Ground state of 19 particles with the Riesz repulsion 1/r² in a 3D quartic trap

19 identical classical particles move in 3 dimensions, each with the energy U = ρ⁴/4 at distance ρ from the centre. Each of the 171 pairs adds v = 1/r², with r the straight-line distance. Enclose the lowest energy E₀ over all configurations.

Bounds are rounded outwards (lower ones down, upper ones up). Gaps come from the printed bounds.

The tangent in r² at r = 2.08 gives v ≥ 0.46227 − 0.053426r² (rounded outwards). As Σ_pairs r² ≤ 19 Σρ², each particle is left with U − 1.015094ρ² ≥ −1.0305, and E₀ ≥ 59.4.

The best of 600 numerical descents (point group C2), with its particles grouped by ρ, and with distances and energies from the unrounded positions:
particles | ρ | nearest r | ΣU | Σv within
19 | 1.51 to 1.53 | 1.17 to 1.28 | 25.5934 | 51.1869
The total, verified and rounded up, gives E₀ ≤ 76.79.

Let K(x, x′) = Σ_m K_m(ρ, ρ′) P_m(cos γ), with Legendre polynomials of the angle γ at the centre. If each K_m is a positive semidefinite form in a few functions of ρ, then Σ_ij K, with i = j included, is a sum of squares. Subtracting it and sharing the one-body terms among the pairs gives E₀ ≥ 171 min [v − 2K(x, x′) + W(x) + W(x′)] with W = [U − K(x, x)]/18. With functions adapted to the trial configuration above, a semidefinite program picks K at sampled positions, and the minimum is then bounded rigorously on small cells, and far out by the growth of U. Its dual, the relaxed optimum, is a pair distribution that no configuration need have. The table gives its (uncertified) particle count and mean ρ. Gaps are relative to 19a|v′(a)| = 27.3, with a = 1.18 the median nearest distance.
functions for m = 0, 1, … | relaxed optimum | lower bound | gap | seconds
3 1 1 | 19 at 1.45 | 66.4 | 38% | 5.9
4 2 2 1 1 | 19 at 1.51 | 74.91 | 6.9% | 7.1
4 3 2 2 1 1 1 | 19 at 1.51 | 76.30 | 1.8% | 7.3
5 4 3 3 2 2 1 1 1 | 19 at 1.52 | 76.46 | 1.2% | 7.6
6 4 4 3 3 3 2 2 1 1 1 0 1 | 19 at 1.52 | 76.49 | 1.1% | 10

A harmonic costs nothing on a thin shell where its own sum vanishes. On the trial's largest row, the unrounded angles give Σ_ij P_m(cos γ) = 9×10⁻⁷, 0.05, 0.08, 0.26, 0.27, 2.83, 38.32, 70.63, 13.64, 2.71, 4.37, 6.53 for m = 1 to 12. Of the best kernel's gap of 0.30 (with shares from unrounded values), 33% is the trial's Σ_ij K, led by m = 6 (9%), m = 4 (8%), m = 9 (4%) and m = 3 (4%). Passing from sampled positions to whole cells loses 4%, and the rest is pairs above the minimum.

In all, 76.49 ≤ E₀ ≤ 76.79, a gap of 1.1% against the tangent's 64%.